# A lower bound for every wave function made of electron pairs in fixed orbitals: 8 electrons in 6 orbitals of thymine with its C5–O6 bond stretched to 1.75 Å

Thymine (C₅H₆N₂O₂, SMILES Cc1c[nH]c(=O)[nH]c1=O, with its heavy atoms numbered from the left), with its C5–O6 bond stretched from 1.21 to 1.75 Å. Its heavy atoms lie in the xy plane. Bond lengths in Å: C5–N7 1.37. We keep 8 electrons in 6 delocalized RHF/6-31G orbitals, named by their main parts, and freeze the other 58. Filled in the mean field: 1 = σ(C5–O6) + s(O6), 2 = σ(C5–O6) − s(O6), 3 = p(O6), 4 = pz(O6). Empty: 5 = πz*(C5–N7), 6 = σ*(C5–O6). Only h_pp and the Coulomb and exchange integrals are kept, as no others matter below.

H = Σ h_pq E_pq + ½ Σ (pq|rs) (E_pq E_rs − δ_qr E_ps), where E_pq = a†_p↑ a_q↑ + a†_p↓ a_q↓. It is defined by these rounded integrals, in units of 5 millihartree, with h_pq = h_qp and (pq|rs) = (qp|rs) = (rs|pq). Any others are zero.
h11 = −1077, h22 = −783, h33 = −938, h44 = −929, h55 = −466, h66 = −854
(11|11) = 148, (11|22) = 104, (11|33) = 143, (11|44) = 141, (11|55) = 61, (11|66) = 133, (22|22) = 113, (22|33) = 96, (22|44) = 96, (22|55) = 85, (22|66) = 111, (33|33) = 150, (33|44) = 133, (33|55) = 55, (33|66) = 124, (44|44) = 145, (44|55) = 58, (44|66) = 122, (55|55) = 102, (55|66) = 75, (66|66) = 135
(12|12) = 20, (13|13) = 28, (14|14) = 28, (15|15) = 2, (16|16) = 22, (23|23) = 5, (24|24) = 5, (25|25) = 8, (26|26) = 32, (34|34) = 7, (36|36) = 6, (45|45) = 6, (46|46) = 6, (56|56) = 4

Proved bounds are rounded outwards, the gaps between them come from the printed numbers, and a number after “at most” is rounded up. Means, estimates and other approximate numbers below are rounded one at a time, so a list of them can miss its exact total in the last digit, and one that shows as zero may just be small.

Let E be the lowest energy of 8 electrons among states in which each of these orbitals is either empty or doubly occupied (seniority zero). They include perfect pairing, the antisymmetrized geminal power and pair coupled cluster in these orbitals, so a lower bound on E limits the expectation value of H in any of those wave functions.

## Pairs as hard-core bosons

Let b_p = a_p↓ a_p↑ and N_p = b_p†b_p, which is 0 or 1. The b of different orbitals commute, and b_p b_p† = 1 − N_p. On these states
H = Σ_p (2 h_pp + (pp|pp)) N_p + Σ_{p<q} (4 (pp|qq) − 2 K_pq) N_p N_q + Σ_{p<q} K_pq (b_p†b_q + b_q†b_p),
with K_pq = (pq|pq). Count departures from the mean-field state Φ by x_i = 1 − N_i for its filled orbitals and x_a = N_a for its empty ones. Then the first two sums are
D = −4232 + 606 x1 + 329 x2 + 318 x3 + 313 x4 + 174 x5 + 255 x6 + 376 x1x2 + 516 x1x3 + 508 x1x4 − 240 x1x5 − 488 x1x6 + 374 x2x3 + 374 x2x4 − 324 x2x5 − 380 x2x6 + 518 x3x4 − 220 x3x5 − 484 x3x6 − 220 x4x5 − 476 x4x6 + 292 x5x6

## A trial state

Moving a pair from i to a raises D by some Δ. If that were the only excitation, it would have the amplitude −t, with t = K/(Δ/2 + √(Δ²/4 + K²)), and would lower the energy by K t. These are the main ones.

| i → a | K | Δ | t | K t |
| --- | --- | --- | --- | --- |
| 1 → 5 | 2 | 540 | 0.004 | 0.01 |
| 1 → 6 | 22 | 373 | 0.0588 | 1.29 |
| 2 → 5 | 8 | 179 | 0.045 | 0.36 |
| 2 → 6 | 32 | 204 | 0.153 | 4.90 |
| 3 → 6 | 6 | 89 | 0.067 | 0.40 |
| 4 → 5 | 6 | 267 | 0.022 | 0.13 |
| 4 → 6 | 6 | 92 | 0.065 | 0.39 |

Tuning the amplitudes numerically for the lowest energy gives
ψ = exp(−0.04 b6†b1 − 0.04 b5†b2 − 0.15 b6†b2 − 0.04 b6†b3 − 0.02 b5†b4 − 0.04 b6†b4) Φ.
Summing exactly over its 12 configurations gives ⟨x⟩ ≈ (0.002, 0.023, 0.002, 0.002, 0.002, 0.027). D has the mean −4226.287 and the hops −12.243, both rounded up, so E ≤ −4238.53.

## A nearly linear bound on D

The squares will need a positive multiple of each x, so first get rid of most of D's products. They are large, but they are nearly those of the square of the total charge. With y_i = −x_i and y_a = x_a, the sum Σ y is zero, so we may subtract (Σ λ_p y_p)(Σ y). That takes λ_p + λ_q from the coefficient of each y_p y_q, and λ_p from that of x_p, as x² = x. If every y_p y_q had the same coefficient, taking each λ to be half of it would remove them all. In general we tune the λ numerically for the best final bound, together with the bounds on the products that remain. That tuning allows the square of any combination of the b, or of the b†, and not only the simpler squares in the next section. Tuning the λ, with general squares and nothing rounded, reaches a lower bound of about −4238.72 (computed, not proved). With
λ = (223, 153, 221, 221, 37, 255),
D = −4232 + 383 x1 + 176 x2 + 97 x3 + 92 x4 + 137 x5 + 72 x1x3 + 64 x1x4 + 20 x1x5 − 10 x1x6 − 134 x2x5 + 28 x2x6 + 76 x3x4 + 38 x3x5 − 8 x3x6 + 38 x4x5
Keep each positive product k_ia x_i x_a whose filled and empty orbitals are joined by a hop, and drop the other positive products. Bound each negative one by its own x, using x_p (1 − x_q) ≥ 0:
−10 x1x6 ≥ −10 x1, −134 x2x5 ≥ −134 x5, −8 x3x6 ≥ −8 x3
That leaves
D ≥ −4232 + 373 x1 + 176 x2 + 89 x3 + 92 x4 + 3 x5 + 20 x1x5 + 28 x2x6 + 38 x4x5

## Squares that vanish to first order

To first order in its amplitudes, a state like ψ is annihilated by B_i = b_i† + Σ_a t_ia b_a† and by B_a = b_a + Σ_i t_ia b_i. Subtract Σ z_p B_p†B_p from H. Subtract the square of b_i†b_a + t_ia too, with the weight k_ia, which uses up a kept product and costs k_ia t_ia². That removes the hop between i and a exactly if t_ia = K_ia/(z_i + z_a + k_ia). The squares of the B also contain z_p x_p + r_p (1 − x_p), where r_p = Σ_q z_q t_pq², which we round up, and the r are what lowers the bound. A hop c between two filled or two empty orbitals becomes a square when |c| (x_p + x_q) is added, so that is taken from the x too. The z should be as large as all this allows. Subtracting μ Σ y trades the filled orbitals' coefficients against the empty ones'. The numerically tuned value μ = −25 leaves room for
z = (272.9, 123.5, 25.4, 28.5, 25.9, 28.4)
B1 = b1† + (2/318.8) b5† + (22/301.3) b6†
B2 = b2† + (8/149.4) b5† + (32/179.9) b6†
B3 = b3† + (6/53.8) b6†
B4 = b4† + (6/92.4) b5† + (6/56.9) b6†
B5 = b5 + (2/318.8) b1 + (8/149.4) b2 + (6/92.4) b4
B6 = b6 + (22/301.3) b1 + (32/179.9) b2 + (6/53.8) b3 + (6/56.9) b4

The squares' cross terms also change the hops between two filled or two empty orbitals, to c = K_pq − Σ_s z_s t_ps t_qs. The table below adds up their unrounded sizes for each orbital, and rounds up. The c are about
19.62 for 1–2, 27.77 for 1–3, 27.77 for 1–4, 4.44 for 2–3, 4.38 for 2–4, 6.67 for 3–4, 2.50 for 5–6

| orbital | coefficient of x, with μ | z | r | sizes of its leftover hops | what is left |
| --- | --- | --- | --- | --- | --- |
| 1 | 348 | 272.9 | 0.153 | 75.17 | 0.083 |
| 2 | 151 | 123.5 | 0.973 | 28.44 | 0.033 |
| 3 | 64 | 25.4 | 0.354 | 38.88 | 0.074 |
| 4 | 67 | 28.5 | 0.425 | 38.82 | 0.105 |
| 5 | 28 | 25.9 | 0.486 | 2.51 | 0.076 |
| 6 | 25 | 28.4 | 5.996 | 2.51 | 0.086 |

No leftover is negative. The terms k t² add up to at most 1.047. Hence E ≥ −4232 − 0.153 − 0.973 − 0.354 − 0.425 − 0.486 − 5.996 − 1.047 = −4241.434.

The lower bound is at most 2.91 below the upper bound. Evaluating each nonnegative part in ψ shows where that slack lies.

| part | slack |
| --- | --- |
| the squares for the filled orbitals | 0.75 |
| the squares for the empty orbitals | 0.41 |
| the squares for the leftover hops | 1.56 |
| the squares of the b_i†b_a + t | 0.12 |
| the products that were dropped or bounded | 0.05 |
| the leftover terms in x, and rounding | 0.01 |
| rounding of the total and of the rows above | 0.01 |

## Putting the other hops to work

A hop K between two filled or two empty orbitals was paid for by the plain square of b_p + b_q or its adjoint, which doesn't vanish on ψ. Use the square of B_p + B_q instead. It pays for part of the main hops as well, and should win back up to about K Σ_s (t_ps + t_qs)².

| hop | K | estimated gain |
| --- | --- | --- |
| 1–2 | 20 | 1.33 |
| 1–3 | 28 | 0.95 |
| 1–4 | 28 | 1.03 |
| 2–3 | 5 | 0.43 |
| 2–4 | 5 | 0.47 |
| 3–4 | 7 | 0.36 |
| 5–6 | 4 | 0.41 |

Do this for 1–2, 1–3, 1–4, 2–3, 2–4, 3–4 and 5–6. So subtract Σ Z_pq B_p†B_q, where the matrix Z has z on its diagonal and these K off it, and is positive definite. The amplitudes must now solve Σ_j Z_ij t_ja + Σ_b t_ib Z_ba + k_ia t_ia = K_ia, and r_p = Σ t_pq Z_qs t_sp. With μ = −43, take
z = (329.5, 133.1, 45.6, 48.6, 45.2, 46.2)
B1 = b1† + 0.0449 b6†
B2 = b2† + 0.0406 b5† + 0.1474 b6†
B3 = b3† − 0.0074 b5† + 0.0411 b6†
B4 = b4† + 0.0432 b5† + 0.0374 b6†
B5 = b5 + 0.0406 b2 − 0.0074 b3 + 0.0432 b4
B6 = b6 + 0.0449 b1 + 0.1474 b2 + 0.0411 b3 + 0.0374 b4

The squares' cross terms also change the hops between two filled or two empty orbitals, to c = K_pq − Z_pq − Σ t_ps Z_su t_uq. The table below adds up their unrounded sizes for each orbital, and rounds up. The c are about
−0.31 for 1–2, −0.08 for 1–3, −0.09 for 1–4, −0.27 for 2–3, −0.37 for 2–4, −0.06 for 3–4, −1.00 for 5–6

| orbital | coefficient of x, with μ | z | r | sizes of its leftover hops | what is left |
| --- | --- | --- | --- | --- | --- |
| 1 | 330 | 329.5 | 0.094 | 0.49 | 0.104 |
| 2 | 133 | 133.1 | 1.127 | 0.95 | 0.077 |
| 3 | 46 | 45.6 | 0.079 | 0.42 | 0.059 |
| 4 | 49 | 48.6 | 0.162 | 0.52 | 0.042 |
| 5 | 46 | 45.2 | 0.323 | 1 | 0.123 |
| 6 | 43 | 46.2 | 4.301 | 1 | 0.101 |

No leftover is negative. Rounding the amplitudes leaves hops between filled and empty orbitals whose sizes add up to at most 0.046. The terms k t² add up to at most 0.68. Hence E ≥ −4232 − 0.094 − 1.127 − 0.079 − 0.162 − 0.323 − 4.301 − 0.046 − 0.68 = −4238.812.

The lower bound is at most 0.29 below the upper bound. Evaluating each nonnegative part in ψ shows where that slack lies.

| part | slack |
| --- | --- |
| the squares for the filled orbitals | 0.05 |
| the squares for the empty orbitals | 0.05 |
| the squares for the leftover hops | 0.03 |
| the squares of the b_i†b_a + t | 0.04 |
| the products that were dropped or bounded | 0.05 |
| the leftover terms in x, and rounding | 0.06 |
| rounding of the total and of the rows above | 0.01 |

## Result

So, rounding outwards, −4238.82 ≤ E ≤ −4238.53 is proved for this Hamiltonian. The window is 0.29 wide (about 1.4 millihartree), against the 6.53 by which the upper bound lies below the mean-field determinant. Diagonalizing in floating point gives E ≈ −4238.55, which isn't part of the proof.